A spin-3 Bose gas with collision energies 7, 0, 0, 6: bounds for all particle numbers

N bosons of spin f = 3 share one spatial mode, so each has 7 states. With n_F the number of pairs of total spin F = 0, 2, 4, 6,
H = 7 n₀ + 6 n₆.
Bound the ground-state energy E_N for every N, and the energy per pair e = lim 2E_N/N².

Bounds are rounded outwards (lower ones down, upper ones up). Gaps and percentages come from the printed numbers.

The energy per pair is linear in the fractions x_F of pairs with each F, and any condensate bounds it from above. In one Zeeman state the x_F are squared Clebsch–Gordan coefficients, and the energies are about 6 for |3⟩, 3.273 for |2⟩, 2.727 for |1⟩ and 3.597 for |0⟩. The lowest has x = (0, 2/7, 20/77, 5/11). Among all superpositions of two Zeeman states, the following have the two lowest interior minima. The state √p |3⟩ + √(1 − p) |−1⟩ has 6 p² + (30/11) (1 − p)² + (8/11) p(1 − p), which is 491/242 ≤ 2.0290 at p = 13/44. The state √p |3⟩ + √(1 − p) |−2⟩ has 6 p² + (36/11) (1 − p)² + (2/11) p(1 − p), which is 95/44 ≤ 2.1591 at p = 7/20. Varying all 7 amplitudes gives e ≤ 2.0056, with x ≈ (0.0005, 0.2380, 0.4278, 0.3337).

For k = 1, …, 6, the rank-k multipole's square, N + 2 Σ R_k(F) n_F with the 6j symbol R_k(F) = 7{3 3 F; 3 3 k}, isn't negative. So G_k = Σ R_k(F) x_F ≥ −1/(N − 1), which tends to 0. Minimizing over the x_F under such conditions bounds e from below. Start from e ≥ 0 at x₂ = 1, and each time impose the violated one that gains most.
1. G₁ = (−12 x₀ − 9 x₂ − 2 x₄ + 9 x₆)/12 is −0.75 there. Imposing G₁ ≥ 0 gives e ≥ 1.0909, at x₄ = 9/11 and x₆ = 2/11. In its place, G₄ (which was −0.50) would give no gain.
2. G₂ = (60 x₀ + 19 x₂ − 30 x₄ + 25 x₆)/60 is −1/3 there. Imposing G₂ ≥ 0 gives e ≥ 2.0000, at x₂ = 5/21, x₄ = 3/7 and x₆ = 1/3.
All 6 now hold. As Σ x_F = 1,
7 x₀ + 6 x₆ = 2 + (42/11) G₁ + (30/11) G₂ + (67/11) x₀,
so for every N, 2 N(N − 1) − (72/11) N ≤ 2E_N ≤ 2.0056 N(N − 1).

Unrounded, the best condensate has G₁ ≈ 0, G₂ ≈ 0.00098, G₃ ≈ 0.17, G₄ ≈ 0.11, G₅ ≈ 0.21, G₆ ≈ 0.12. With its energy rounded up to 2.0056, the excess of 0.0056 over 2 comes from the certificate's terms (multiplier times value in the unrounded state), led by (67/11)·0.000466 for x₀ (51%) and (30/11)·0.000984 for G₂ (48%). The other 1% is rounding.

Any q of the bosons have at least the q-particle ground energy, so that energy per pair also bounds e. It can be taken for the plain H, or after subtracting the best multiples of the G_k.
q | levels | e ≥, plain | e ≥, with G_k | gap | time
2 | 4 | 0.0000 | 2.0000 | 0.54% | <1 ms
3 | 8 | 0.0000 | 2.0000 | 0.54% | 40 ms
4 | 18 | 0.2217 | 2.0000 | 0.54% | 80 ms
6 | 58 | 1.1408 | 2.0000 | 0.54% | 0.1 s
8 | 151 | 1.2945 | 2.0000 | 0.54% | 0.2 s
12 | 676 | 1.5710 | 2.0000 | 0.54% | 1 s
Gaps are shares of 85/28 − 2.0056, the gain over the mean pair energy. So 2.0000 ≤ e ≤ 2.0056. With the energy capped at that upper bound, the linear program proves that the optimal condensate has x₀ ≤ 0.001 and a spin per boson, √(12 G₁), of at most 0.14.

At finite N, the bounds on E_N are:
N | ≥ (same certificate) | ≥ (linear program at this N) | ≤ (diagonalization) | ≤ (condensate)
8 | 29.8 | 29.8 | 36.3 | 56.2
9 | 42.5 | 42.5 | 52.1 | 72.3
12 | 92.7 | 92.7 | 103.7 | 132.4
16 | 187.6 | 187.6 | 203.2 | 240.7
24 | 473.4 | 473.4 | 497.7 | 553.6